An electron in a hard sphere with a magnetic field

In atomic units and without spin, H = ½(p + A)², with A = 4(−y, x, 0), in the continuum ball r < 1, with ψ = 0 at its wall. Enclose E, the lowest level with L_z = −2 and odd parity in z. Levels are counted within that sector.

Bounds are rounded outwards (lower ones and floors down, upper ones up). Gaps come from the printed numbers.

Split off U = 8(x² + y²), which is at least 0 in the ball. The rest, including 4L_z, separates, and local energies bound its first levels:
level | orbital | at least
1 | 4f | 16.41
2 | 6h | 35.76
3 | 5f | 46.25

Try f = r³(1 − r)Y(3, −2), where Y(ℓ, m) are normalized spherical harmonics with Condon–Shortley signs.
  (x² + y²)Y(3, −2) = r²[(2/3)Y(3, −2) − (2√11/33)Y(5, −2)], and ⟨r²⟩ = 15/26.
With ⟨½p²⟩ = 55/2, E ≤ 27.5 − 8 + 40/13 ≤ 22.58, and the variance is 399.7. Temple's bound E ≥ ⟨H⟩ − variance/(ρ − ⟨H⟩) needs a floor ρ under level 2 but above ⟨H⟩, and 35.76 is one.

To raise it, replace U by sU, so that every level rises with s. A floor ρ for one level then stays valid at larger s. There, each negative root of (H − ρ)v = μ(H − ρ)²v in a basis gives a floor ρ + 1/μ for one of the levels below (Lehmann). With 56 polynomials, and each s chosen beforehand from their Ritz values:
s | floor used | new floors, from level 1 | seconds, given the matrices
1 | 46.25 for level 3 | 18.95, 38.23 | 0.002
With ρ = 38.23 as the floor for level 2, the single function f gives E ≥ 22.577 − 399.7/15.65 ≥ −3. Four orthogonal functions, each normalized, do better:
function | row of H | row of H² | coefficient
r³(1 − r)Y(3, −2) | 22.577, 12.364, −0.968, 0 | 909.451, 2035.412, −75.618, −41.363 | 100
r³(1 − r)(r − 3/4)Y(3, −2) | 12.364, 61.833, −0.504, −0.763 | 2035.412, 7995.373, −92.115, −171.868 | −26
r⁵(1 − r)Y(5, −2) | −0.968, −0.504, 47.520, 25.423 | −75.618, −92.115, 4007.288, 8062.044 | 4
r⁵(1 − r)(r − 13/16)Y(5, −2) | 0, −0.763, 25.423, 109.904 | −41.363, −171.868, 8062.044, 27716.320 | −1
That mixture has ⟨H⟩ ≈ 203233.904/10693 ≈ 19.006, ⟨H²⟩ ≈ 3900577.308/10693 ≈ 364.779 and variance 3.55, so 18.82 ≤ E ≤ 19.01.

Lehmann's lower bound is Temple's for the best mixture. Here it and Ritz's upper bound use polynomials in r, x, y and z that vanish at the wall, and Δ ≈ 19.3 is the distance to level 2.
degree | functions | Lehmann from 35.76 | Lehmann from 38.23 | Ritz | gap/Δ | seconds, given the matrices
4 | 1 | −8 | −3 | 23 | 1.3 | 0.003
5 | 2 | 18.79 | 18.82 | 19.01 | 0.0098 | 0.003
6 | 4 | 18.84 | 18.86 | 18.99 | 0.0067 | 0.003
7 | 6 | 18.9471 | 18.9488 | 18.9526 | 2.0e-4 | 0.003
8 | 9 | 18.95131 | 18.95161 | 18.95216 | 2.8e-5 | 0.003
10 | 16 | 18.9520712 | 18.9520714 | 18.9520727 | 6.7e-8 | 0.003

The best function has ⟨x² + y²⟩ ≈ 0.310 (f has 0.385), and its largest weights are 0.9982 on Y(3, −2), 0.0017 on Y(5, −2) and 1.0e-6 on Y(7, −2) (uncertified).

Scaling the applied field:
factor | steps in s | level 2's floor before | after | lower | upper
0.1 | 0 | 42.96 | 42.96 | 23.6415 | 23.6416
0.3 | 0 | 41.36 | 41.36 | 22.2488 | 22.2489
0.7 | 0 | 38.16 | 38.16 | 20.0734 | 20.0735
1 | 1 | 35.76 | 38.23 | 18.9520 | 18.9521
1.3 | 1 | 33.36 | 37.49 | 18.2336 | 18.2337